Raising a 2-RDM bound without knowing the answer: one C–C σ bond and two C–H σ bonds of ethanethiol with its C1–C2 bond stretched to 3.75 Å

Ethanethiol (C₂H₆S, SMILES CCS, with its heavy atoms numbered from the left), with its C1–C2 bond stretched from 1.52 to 3.75 Å. Bond lengths in Å: C1–H4, C1–H5 1.09. We keep 6 electrons in 6 atom-centred combinations of RHF/cc-pVDZ orbitals, and freeze the other 28. They are 1 = sp(C1→H4), 2 = s(H4), 3 = sp(C1→H5), 4 = s(H5), 5 = p(C1→C2), 6 = sp(C2→C1).

H = Σ h_pq E_pq + ½ Σ (pq|rs)(E_pq E_rs − δ_qr E_ps), where E_pq = a_p†a_q + b_p†b_q, and a and b annihilate up and down electrons. Our bounds are for this finite model, defined by these rounded integrals, with h_pq = h_qp, (pq|rs) = (qp|rs) = (rs|pq) and all others zero. Repulsion integrals under 5 were replaced by their mean field. All energies are in millihartree.
h11 = −2587, h22 = −1973, h33 = −2587, h44 = −1972, h55 = −2259, h66 = −1201, h12 = −401, h13 = −147, h14 = −73, h15 = −18, h16 = 5, h23 = −73, h24 = −29, h25 = 20, h26 = −4, h34 = −400, h35 = −18, h36 = 5, h45 = 19, h46 = −3, h56 = −8
(11|11) = 801, (11|22) = 498, (11|33) = 634, (11|44) = 372, (11|55) = 538, (11|66) = 158, (22|22) = 802, (22|33) = 372, (22|44) = 265, (22|55) = 340, (22|66) = 135, (33|33) = 800, (33|44) = 498, (33|55) = 537, (33|66) = 157, (44|44) = 801, (44|55) = 340, (44|66) = 135, (55|55) = 522, (55|66) = 189, (66|66) = 552
(12|12) = 15, (13|13) = 61, (14|14) = 6, (15|15) = 53, (23|23) = 6, (25|25) = 7, (34|34) = 15, (35|35) = 53, (45|45) = 7
(11|12) = 8, (11|13) = 26, (11|14) = 22, (11|23) = 5, (11|24) = −6, (11|34) = −20, (11|35) = −24, (11|45) = 13, (11|56) = −12, (22|12) = 28, (22|13) = 22, (22|14) = 13, (22|15) = −5, (22|23) = −20, (22|24) = −8, (22|25) = −26, (22|26) = −6, (22|34) = −6, (22|35) = −21, (33|12) = −20, (33|13) = 26, (33|14) = 5, (33|15) = −24, (33|23) = 21, (33|24) = −6, (33|25) = 13, (33|34) = 8, (33|56) = −12, (44|12) = −6, (44|13) = 22, (44|14) = −20, (44|15) = −21, (44|23) = 13, (44|24) = −8, (44|34) = 28, (44|35) = −5, (44|45) = −26, (44|46) = −7, (55|12) = −9, (55|14) = 13, (55|15) = 15, (55|23) = 13, (55|25) = 11, (55|34) = −10, (55|35) = 14, (55|45) = 11, (55|56) = −6, (66|15) = 8, (66|35) = 8, (66|56) = −10
(12|13) = 6, (13|14) = −6, (13|15) = −9, (13|23) = −6, (13|25) = −5, (13|34) = 6, (13|35) = −9, (13|45) = −5, (14|15) = 5, (15|35) = 16, (15|45) = 6, (23|35) = 5, (25|35) = 6

We want a good lower bound on the energy E of the lowest singlet, and will compare with a trial state only at the end. The variational 2-RDM (two-electron reduced density matrix) lower bound, or bootstrap, is a semidefinite program. Its unknowns are the one- and two-body moments (expectation values), and it minimizes ⟨H⟩ under conditions that the true state meets. The moments that it finds, the minimizer, need not be those of any state. They can be taken real, and averaged over spin rotations. We start with the sum rules ⟨N⟩ = 6, ⟨E_pq N⟩ = 6⟨E_pq⟩ and ⟨S²⟩ = 0, and with ⟨O†O⟩ ≥ 0 for every O that removes two electrons (the P condition), adds two (Q) or moves one (G). At each step we try further conditions, going on to larger ones, up to a limit, if none gains much. We shortlist them by their results, and from that list keep the cheapest that gains at least half as much as the best.

For orbital 1, say, α1 = a1†a1, β1 = b1†b1, α1′ = 1 − α1, n1 = E11, q1 = n1 − 1, S1 is its spin, and s1 projects on single occupation. Numbers are computed in floating point unless they are called proved. Proved bounds are rounded outwards. Unproved energies and gains can be off by 1 in their last digit, as we round them so that they add up. Working uses the printed numbers, an expectation value given without working uses the unrounded moments, and a 0 may be a small number rounded.

Step 1. P, Q and G give −8913.045. We show a few of the moments, rounded, in units of 10⁻⁴.
moment | meaning | minimizer
q3 | excess electrons in sp(C1→H5) | 1092
q1 | excess electrons in sp(C1→H4) | 1063
q4 | excess electrons in s(H5) | −1043
q3q4 | excess electrons in sp(C1→H5) times excess electrons in s(H5) | −4076
q1q2 | excess electrons in sp(C1→H4) times excess electrons in s(H4) | −4068
q5q6 | excess electrons in p(C1→C2) times excess electrons in sp(C2→C1) | −532
S5·S6 | spin correlation of p(C1→C2) and sp(C2→C1) | −7015
S1·S2 | spin correlation of sp(C1→H4) and s(H4) | −4405
S3·S4 | spin correlation of sp(C1→H5) and s(H5) | −4399
E21 | an electron from sp(C1→H4) to s(H4) | 9689
E43 | an electron from sp(C1→H5) to s(H5) | 9687
E65 | an electron from p(C1→C2) to sp(C2→C1) | 4387

Erdahl's T1 condition is ⟨O†O + OO†⟩ ≥ 0 for any sum O of products of three annihilators. The three-body terms cancel. T2 is like T1, but for products of a creator followed by two annihilators. The negative eigenvalues of the whole T1 matrix, over spin orbitals, add up to −1530 in those units, with most weight on products of the orbitals 345 (7%), 125 (7%), 356 (6%) and 156 (5%). Those of T2 add up to −7630, led by 5†56 (3%), 6†56 (3%), 5†12 (2%) and 5†34 (2%).

To find the numbered tests, we scan thousands of simple inequalities at the minimizer, and pick a few that it breaks, favouring short ones with a large estimated gain.

(1) The spin of sp(C2→C1) can couple to p(C1→C2) only while that holds one electron, and S5·S6 is −¾ in a singlet and ¼ in a triplet. So S5·S6 ≥ −¾ s5.
⟨¾ s5 + S5·S6⟩ = −5, which is impossible.

(2) This tests the amplitude for moving two electrons from s(H5) to s(H4) and p(C1→C2) with the T1 operators u = a1a2b5, v = a1b2a5 and w = a1a4b4, writing (u,v) for ⟨u†v + vu†⟩.
(u,u) = ⟨α1α2β5 + α1′α2′β5′⟩ = ⟨1 − α1 − α2 − β5 + α1α2 + α1β5 + α2β5⟩ = 10000 − 5531 − 4494 − 4869 + 28 + 2542 + 2324 = 0
(v,v) = ⟨α1β2α5 + α1′β2′α5′⟩ = ⟨1 − α1 − β2 − α5 + α1β2 + α1α5 + β2α5⟩ = 10000 − 5531 − 4494 − 4869 + 2964 + 2793 + 2324 = 3187
(w,w) = ⟨α1α4β4 + α1′α4′β4′⟩ = ⟨1 − α1 − α4 − β4 + α1α4 + α1β4 + α4β4⟩ = 10000 − 5531 − 4478 − 4478 + 2499 + 2565 + 1524 = 2101
(u,v) = ⟨−a2†b5†b2a5⟩ = −249
(u,w) = ⟨a2†b5†b4a4⟩ = −117
(v,w) = ⟨−a5†b2†b4a4⟩ = 117
For O = 17u + v + w, (O,O) = 289(0) + 3187 + 2101 + 34(−249) + 34(−117) + 2(117) = −6922, which is impossible.

Braces limit O to some orbitals. Three sets in braces give the orbitals for each of O's three factors. Doublet or quartet limits O to that spin. We can ask that a few orbitals have a positive reduced density matrix, with only the electron numbers and spins that the other orbitals can complete. Its higher moments are new unknowns, shared with any other condition on those orbitals.
A condition's cost is its number of Lagrange multipliers: one for an equation or inequality, and r(r + 1)/2 for each spin block with r rows, which makes 2034 for P, Q and G. Its least eigenvalue is that of its matrix at the current minimizer, in the moments' units, with a row for each distinct product of operators. Its gain is the rise in the bound when we add it and solve again. A density matrix has a row for each allowed state. Higher moments are chosen to make the least eigenvalue as large as possible, even where kept conditions share them.
To search for good orbitals for a type of condition, we estimate the gains of many choices, solve with up to three of the most promising, and list the best. Other candidates may just take the orbitals of a numbered test. In all we solve with 17 conditions, and list 9.
condition | cost | least eigenvalue | gain
(1) alone | 1 | – | 0.016
(2) alone | 1 | – | 0.718
(2) with any coefficients | 6 | −26 | 0.829
density matrix of {5,6} | 15 | −0.84 | 0.031
T1 on {1,2,5} | 37 | −35 | 0.747
T2 on {5,6} | 39 | −3.3 | 0.017
doublet T2 on {5,6}†{1,2}{1,2,5} | 136 | −36 | 0.779
quartet T2 on {2,3,5}†{3,5,6}{4,5,6} | 171 | −36 | 1.087
density matrices of {1,2,5} and {3,4,5} | 210 | −3.9 | 2.133
We keep quartet T2 on {2,3,5}†{3,5,6}{4,5,6}, and the bound rises to −8911.958.

Step 2. From here on we mostly pick moments that have changed a lot, or that a test below depends on.
moment | meaning | last minimizer | minimizer
q3q4 | excess electrons in sp(C1→H5) times excess electrons in s(H5) | −4076 | −4106
S1·S5 | spin correlation of sp(C1→H4) and p(C1→C2) | 376 | 386
S3·S5 | spin correlation of sp(C1→H5) and p(C1→C2) | 373 | 294
S4·S6 | spin correlation of s(H5) and sp(C2→C1) | 335 | 253
E43 | an electron from sp(C1→H5) to s(H5) | 9687 | 9692

The negative eigenvalues of T1 add up to −1175, led by 125 (9%), 126 (8%), 345 (6%) and 256 (5%). Those of T2 add up to −5289, led by 5†12 (3%), 5†56 (2%), 6†12 (2%) and 2†12 (2%).

(3) X = α3 + α4 − β6 takes integer values, so X(X − 1) ≥ 0.
⟨½X(X − 1)⟩ = ⟨β6 + α3α4 − α3β6 − α4β6⟩ = 5082 + 29 − 2941 − 2174 = −4, which is impossible.

(4) This tests the spins and occupations of sp(C1→H4), s(H4) and p(C1→C2) with the T1 operators u = a1a2b5 and v = a1b2a5.
(u,u) = ⟨α1α2β5 + α1′α2′β5′⟩ = ⟨1 − α1 − α2 − β5 + α1α2 + α1β5 + α2β5⟩ = 10000 − 5530 − 4493 − 4876 + 28 + 2543 + 2337 = 9
(v,v) = ⟨α1β2α5 + α1′β2′α5′⟩ = ⟨1 − α1 − β2 − α5 + α1β2 + α1α5 + β2α5⟩ = 10000 − 5530 − 4493 − 4876 + 2957 + 2800 + 2337 = 3195
(u,v) = ⟨−a2†b5†b2a5⟩ = −269
For O = 13u + v, (O,O) = 169(9) + 3195 + 26(−269) = −2278, which is impossible.

We solve with 25 conditions, and list 12. From a long list like this one we also drop some at random, but never the best of all.
condition | cost | least eigenvalue | gain
(3) alone | 1 | – | 0.041
T1 on {1}{2}{5} | 4 | −22 | 0.405
T1 on {1,2,5} | 37 | −23 | 0.459
density matrix of {3,4,6} | 105 | −0.66 | 0.168
density matrices of all pairs | 225 | −0.25 | 0.014
quartet T2 on {1,2,3,5}†{1,5,6}{2,5,6} | 300 | −27 | 1.011
density matrices of {1,2,5}, {1,2,6} and {3,4,5} | 315 | −3.4 | 1.167
density matrices of {1,2,5}, {1,2,6}, {3,4,5} and {3,4,6} | 420 | −3.4 | 1.173
T2 on {1,2,5} | 423 | −34 | 0.721
T1 on {1,2,3,4,5} | 875 | −40 | 2.836
doublet T2 on {1,2,3,4,5}†{2}{1,2,3,4,5} | 1035 | −34 | 1.080
T2 on {1,2,3,4,5,6}†{1,2}{1,5} | 1074 | −40 | 1.264
We keep T1 on {1,2,3,4,5}, and the bound rises to −8909.122.

Step 3.
moment | meaning | last minimizer | minimizer
S1·S5 | spin correlation of sp(C1→H4) and p(C1→C2) | 386 | 255
S2·S5 | spin correlation of s(H4) and p(C1→C2) | −404 | −271
S2·S6 | spin correlation of s(H4) and sp(C2→C1) | 364 | 227
E21 | an electron from sp(C1→H4) to s(H4) | 9689 | 9706
E43 | an electron from sp(C1→H5) to s(H5) | 9692 | 9706

The negative eigenvalues of T1 add up to −634, led by 126 (7%), 346 (7%), 125 (6%) and 156 (6%). Those of T2 add up to −2896, led by 6†25 (4%), 5†16 (3%), 6†56 (3%) and 6†12 (3%).

T2′ extends T2 by letting each of its two squares add its own single annihilators, on any of the same orbitals, to O.
We solve with 24 conditions, and list 12.
condition | cost | least eigenvalue | gain
T1 on {1,2,5,6} | 220 | −25 | 0.147
density matrices of all pairs | 225 | −0.37 | 0.005
T2 on {2,5,6} | 423 | −3.2 | 0.006
density matrix of {1,3,5,6} | 860 | −0.68 | 0.682
doublet T2 on {1,2,5,6}†{5,6}{1,3,6} | 990 | −22 | 0.133
T2 on {1,2,3,4,5,6}†{1,2}{1,5} | 1074 | −19 | 0.119
quartet T2 on {2,3,4,5,6}†{1,4,5,6}{2,4,5,6} | 1275 | −26 | 0.304
T2′ on {1,2,5,6}†{1,2,6}{1,2,5,6} | 2646 | −39 | 0.189
all of T1 | 2695 | −34 | 0.894
quartet T2 on {1,2,3,5,6}†{1,3,4,5,6}{2,3,4,5,6} | 2850 | −32 | 0.745
T2′ on {1,3,5,6} | 2928 | −27 | 0.312
quartet T2 | 4095 | −37 | 0.844
We keep the density matrix of {1,3,5,6}, and the bound rises to −8908.440.

Step 4.
moment | meaning | last minimizer | minimizer
s6 | sp(C2→C1) singly occupied | 9441 | 9454
q1q6 | excess electrons in sp(C1→H4) times excess electrons in sp(C2→C1) | 83 | 70
S2·S5 | spin correlation of s(H4) and p(C1→C2) | −271 | −245
S2·S6 | spin correlation of s(H4) and sp(C2→C1) | 227 | 200
E21 | an electron from sp(C1→H4) to s(H4) | 9706 | 9711

The negative eigenvalues of T1 add up to −539, led by 125 (8%), 346 (8%), 126 (8%) and 345 (8%). Those of T2 add up to −2267, led by 5†16 (4%), 6†25 (4%), 5†66 (3%) and 6†55 (2%).

(5) This tests the amplitude for moving two electrons from s(H4) and p(C1→C2) to sp(C1→H4) and sp(C2→C1) with the T1 operators u = a1a6b6, v = a2a5b6 and w = a1b5a6.
(u,u) = ⟨α1α6β6 + α1′α6′β6′⟩ = ⟨1 − α1 − α6 − β6 + α1α6 + α1β6 + α6β6⟩ = 308
(v,v) = ⟨α2α5β6 + α2′α5′β6′⟩ = ⟨1 − α2 − α5 − β6 + α2α5 + α2β6 + α5β6⟩ = 4539
(w,w) = ⟨α1β5α6 + α1′β5′α6′⟩ = ⟨1 − α1 − β5 − α6 + α1β5 + α1α6 + β5α6⟩ = 4515
(u,v) = ⟨a1†a6†a5a2⟩ = 1168
(u,w) = ⟨b6†b5 − b6†b5α1 − b6†b5α6⟩ = −303
(v,w) = 0
For O = 16u − 4v + w, (O,O) = 256(308) + 16(4539) + 4515 − 128(1168) + 32(−303) − 8(0) = −3213, which is impossible.

We solve with 8 conditions, and list 7.
condition | cost | least eigenvalue | gain
(5) alone | 1 | – | 0.013
density matrices of all pairs | 225 | 0.25 | 0.000
density matrices of {1,2,5,6} and {1,3,4,5} | 1720 | −0.82 | 0.399
all of T1 | 2695 | −43 | 0.416
quartet T2 on {2,3,4,5,6}†{1,3,4,5,6}{2,3,4,5,6} | 2850 | −39 | 0.269
quartet T2 on {1,3,4,5,6}†{1,3,4,5,6}{2,3,4,5,6} | 2850 | −39 | 0.292
all of T2′ | 30201 | −85 | 1.008
We keep all of T2′, and the bound rises to −8907.432.

We stop here, as the conditions have grown too costly.

How much is still missing? The bound has risen by 5.613, while the sum of T2's negative eigenvalues, in units of 10⁻⁴, has gone from −7630 to 0. But that sum can't see what T2 itself misses, so a small one doesn't mean a small gap. To know, we need an upper bound.
A configuration lists the number of electrons in each orbital. The upper bound comes from a trial state, here the lowest singlet eigenvector, at −8907.361. Its main configurations, with their weights rounded down, are 111111 31.8%, 112011 14.2%, 201111 14.1%, 021111 8.4%, 110211 8.4%, 202011 5.6%. So the gap was 5.684 and is now 0.071, with 99% of it closed.

These four additions cost 32107. Leaving out each addition in turn would lose 0.000, 0.000, 0.001 and 1.008. So T1 on {1,2,3,4,5}, for one, could now be dropped. For comparison, P, Q and G would leave 0.867 with all of T1 at a cost of 2695, or 0.072 with all of T2′ at a cost of 30201.

For the conditions that we kept, the Lagrange multipliers write H as a constant plus terms with nonnegative expectation values (a sum-of-squares certificate, too long to print). Rounding them and the trial state, checking in exact arithmetic and rounding the result outwards proves −8907.433 ≤ E ≤ −8907.361.
Evaluating the certificate in the trial state shows where the remaining gap is, rounded so as to add up: 0.001 in P, 0.002 in Q, 0.026 in G, 0.001 in the density matrix of {1,3,5,6} and 0.041 in all of T2′. The other conditions have under 0.001 each.